Casimir bounds for Fe₄Ni₂ as a triangulated polyhedron with 6 vertices

Sites 1, 2, 4, 5 are Fe³⁺ (s = 5/2); sites 3, 6 are Ni²⁺ (s = 1). H = Σ J Sᵢ·Sⱼ over 12 bonds (model values, cm⁻¹):
J = 30 on 1–2, 2–4, 4–5
J = 20 on 1–3, 1–6, 2–3, 2–6, 3–4, 3–5, 4–6, 5–6
J = −4 on 3–6
Bound E₀, the lowest of its 11,664 energies, by splitting H into solvable pieces.

Bounds are rounded outwards (lower ones down, upper ones up). Gaps, the slack and its shares come from the printed numbers.

If H is a sum of pieces, E₀ is at least the sum of their lowest eigenvalues. S(A) sums the spins on the sites A, so S(A)² = Σ s(s+1) + 2Σ Sᵢ·Sⱼ. Two such spins of sizes a and b, coupled to c (written a ⊗ b → c), have S(A)·S(B) = [c(c+1) − a(a+1) − b(b+1)]/2. Images are under the 4 symmetries generated by (3 6) and (1 5)(2 4).

Minimizing each bond, E₀ ≥ −3×30×(5/2)×(5/2 + 1) − 8×20×1×(5/2 + 1) − 4×1×1 = −1351.5. That would need S₂·S(1,3,4,6) = −2×8.75 − 2×3.5 = −24.5, below its minimum −20.

A star is a site with some of its neighbours. A linear program shares the couplings among stars:
  15 S₂·S(1,3,4,6) ≥ −15×(5/2)×(7 + 1) = −300; likewise S₄·S(2,3,5,6)
  5 S₃·S(1,2,4,5) ≥ −5×1×(10 + 1) = −55; likewise S₆·S(1,2,4,5)
  15 S₁·S(2,3,6) ≥ −15×(5/2)×(9/2 + 1) = −206.25; likewise S₅·S(3,4,6)
  −4 S₃·S₆ ≥ −4×1×1 = −4
Pairs in several pieces get their full J: 2×15 = 30 on 1–2, 2–4; 15 + 5 = 20 on 1–3, 2–3 (and pairs equivalent by symmetry). So E₀ ≥ −2×300 − 2×55 − 2×206.25 − 4 = −1126.5. No weights do better: ⟨Sᵢ·Sⱼ⟩ = −7.75 on 1–2, 4–5; −3 on 1–3, 1–6, 3–5, 5–6; −2.5 on 2–3, 2–6, 3–4, 4–6; −7.25 on 2–4; 1 on 3–6 obeys all such inequalities at this energy. But it makes S(1,2,3,6)² = 21.5 + 2×(−7.75 − 2×3 − 2×2.5 + 1) = −14, below its minimum 0.

Adding triangles and tetrahedra:
  10 S(1,2,3,6)² ≥ 0; likewise S(3,4,5,6)²
  10 S₂·S(1,4) ≥ −10×(5/2)×(5 + 1) = −150; likewise S₄·S(2,5)
  10 S₂·S₄ ≥ −10×(5/2)×(5/2 + 1) = −87.5
  −44 S₃·S₆ ≥ −44×1×1 = −44
Pairs in several pieces get their full J: 20 + 10 = 30 on 1–2; 3×10 = 30 on 2–4; 2×20 − 44 = −4 on 3–6 (and pairs equivalent by symmetry). Subtract the squares' s(s+1) terms, 40×8.75 + 40×2 = 430. So E₀ ≥ −2×150 − 87.5 − 44 − 430 = −861.5. Bicliques such as S(3,6)·S(1,2,4,5) gain nothing.

S(A)², S(B)² and S(A)·S(B) commute, so mixed pieces are solvable too, bonded or not:
  2.4 S₂·S(1,3,4,6) + 0.6 S(1,3,4,6)² is least at 5/2 ⊗ 5 → 5/2: 2.4×(−15) + 0.6×30 = −18 [2 images]
  4.2 S₃·S(1,2,4,5) + 0.7 S(1,2,4,5)² is least at 1 ⊗ 3 → 2: 4.2×(−4) + 0.7×12 = −8.4 [2 images]
  7.8 S(1,2)·S(3,6) + 5.9 S(1,2)² − 1.6 S(3,6)² is least at 1 ⊗ 2 → 1: 7.8×(−3) + 5.9×2 − 1.6×6 = −21.2 [2 images]
  5.6 S₂·S(1,3,4) + 1.4 S(1,3,4)² is least at 5/2 ⊗ 5 → 5/2: 5.6×(−15) + 1.4×30 = −42 [4 images]
  −1.4 S₁·S(4,5) + 0.9 S(4,5)² is least at 5/2 ⊗ 1 → 7/2: −1.4×2.5 + 0.9×2 = −1.7 [2 images]
  −4 S₂·S(3,5) + 2 S(3,5)² is least at 5/2 ⊗ 5/2 → 5: −4×6.25 + 2×8.75 = −7.5 [4 images]
  −0.2 S₁·S₄ ≥ −0.2×(5/2)×(5/2) = −1.25; likewise S₂·S₅
Pairs in several pieces get their full J: 11.8 + 2×5.6 + 2.4 + 1.8 + 2×1.4 = 30 on 1–2; 7.8 + 4.2 + 4 + 2.8 + 1.2 = 20 on 1–3; 2×2.8 + 2×1.4 + 1.2 − 0.2 − 1.4 − 2×4 = 0 on 1–4; 2×1.4 − 2×1.4 = 0 on 1–5; 7.8 + 5.6 + 4.2 + 2.8 + 2.4 + 1.2 − 4 = 20 on 2–3; 4×5.6 + 2×2.4 + 2×1.4 = 30 on 2–4; 2×1.2 − 2×3.2 = −4 on 3–6 (and pairs equivalent by symmetry). Subtract the squares' s(s+1) terms, 54.4×8.75 + 9.6×2 = 495.2. So E₀ ≥ −2×18 − 2×8.4 − 2×21.2 − 4×42 − 2×1.7 − 4×7.5 − 2×1.25 − 495.2 = −794.3.

Any state's mean energy bounds E₀ from above. A collinear state with 2, 5 down frustrates 1–3, 1–6, 3–4, 4–6 and gives −3×187.5 − 4×50 − 4 + 4×50 = −566.5. In a coupled state Sᵢ acts as gᵢS(A) (projection theorem), with g = 1 at first. Joining A to B adds the energy K times the product S(A)·S(B), where K = Σ J gᵢgⱼ over the bonds between them:
  Align S(1,4) to 5: g = 1/2.
  Align S(2,5) to 5: g = 1/2.
  Align S(3,6) to 2: g = 1/2, inner bonds −4×1 = −4.
  S(2,5) with S(3,6), 5 ⊗ 2 → 5: product (30 − 30 − 6)/2 = −3, K = 4×20×(1/2)×(1/2) = 20, energy −60; g scales by (30 − 3)/30 = 9/10 and 1/10.
  S(1,4) with S(2,3,5,6), 5 ⊗ 5 → 0: product (0 − 30 − 30)/2 = −30, K = 3×30×(9/20)×(1/2) + 4×20×(1/20)×(1/2) = 22.25, energy −667.5.
So E₀ ≤ −4 − 60 − 667.5 = −731.5, with S = 0.

method | certified E₀ | relative gap to −762.01
12 bonds | ≥ −1351.50 | 77%
+ 82 stars | ≥ −1126.50 | 48%
+ 13 triangles and tetrahedra | ≥ −861.50 | 13%
+ 27 bicliques | ≥ −861.50 | 13%
18 pieces as above | ≥ −794.30 | 4.2%
best mixed pieces found (<0.1 s) | ≥ −794.01 | 4.2%
SDP, ⟨O†O⟩ ≥ 0 for O linear in the spins (7 moments, <0.1 s) | ≥ −894.27 | 17%
SDP, O quadratic (51 moments, <0.1 s) | ≥ −764.31 | 0.30%
collinear | ≤ −566.50 | 26%
coupled | ≤ −731.50 | 4.0%
diagonalization (blocks ≤ 198, 0.1 s) | −762.02 to −762.01 | 0

Uncertified ⟨Sᵢ·Sⱼ⟩, averaged over images, in the ground state (coupled state in brackets): −7.10 (−6.75) on 1–2, −1.51 (−0.75) on 1–3, 0.01 (−0.75) on 2–3, −7.06 (−6.75) on 2–4, 1.00 (1.00) on 3–6. The last split's slack, −762.01 + 794.3 = 32.29, divides among its pieces by how far their means in that state (from unrounded correlations) exceed their minima:
piece | mean | minimum | share with images
7.8 S(1,2)·S(3,6) + 5.9 S(1,2)² − 1.6 S(3,6)² | −13.56 | −21.2 | 47%
−1.4 S₁·S(4,5) + 0.9 S(4,5)² | 1.05 | −1.7 | 17%
−4 S₂·S(3,5) + 2 S(3,5)² | −6.16 | −7.5 | 17%
5.6 S₂·S(1,3,4) + 1.4 S(1,3,4)² | −41.06 | −42 | 12%
2.4 S₂·S(1,3,4,6) + 0.6 S(1,3,4,6)² | −17.0 | −18 | 6%
−0.2 S₁·S₄ | −1.08 | −1.25 | 1%
4.2 S₃·S(1,2,4,5) + 0.7 S(1,2,4,5)² | −8.4 | −8.4 | 0%

Diagonalization finds S = 0 for the ground state. It puts other total spins, led by 1, above −751.18, so at least 10.83 cm⁻¹ higher.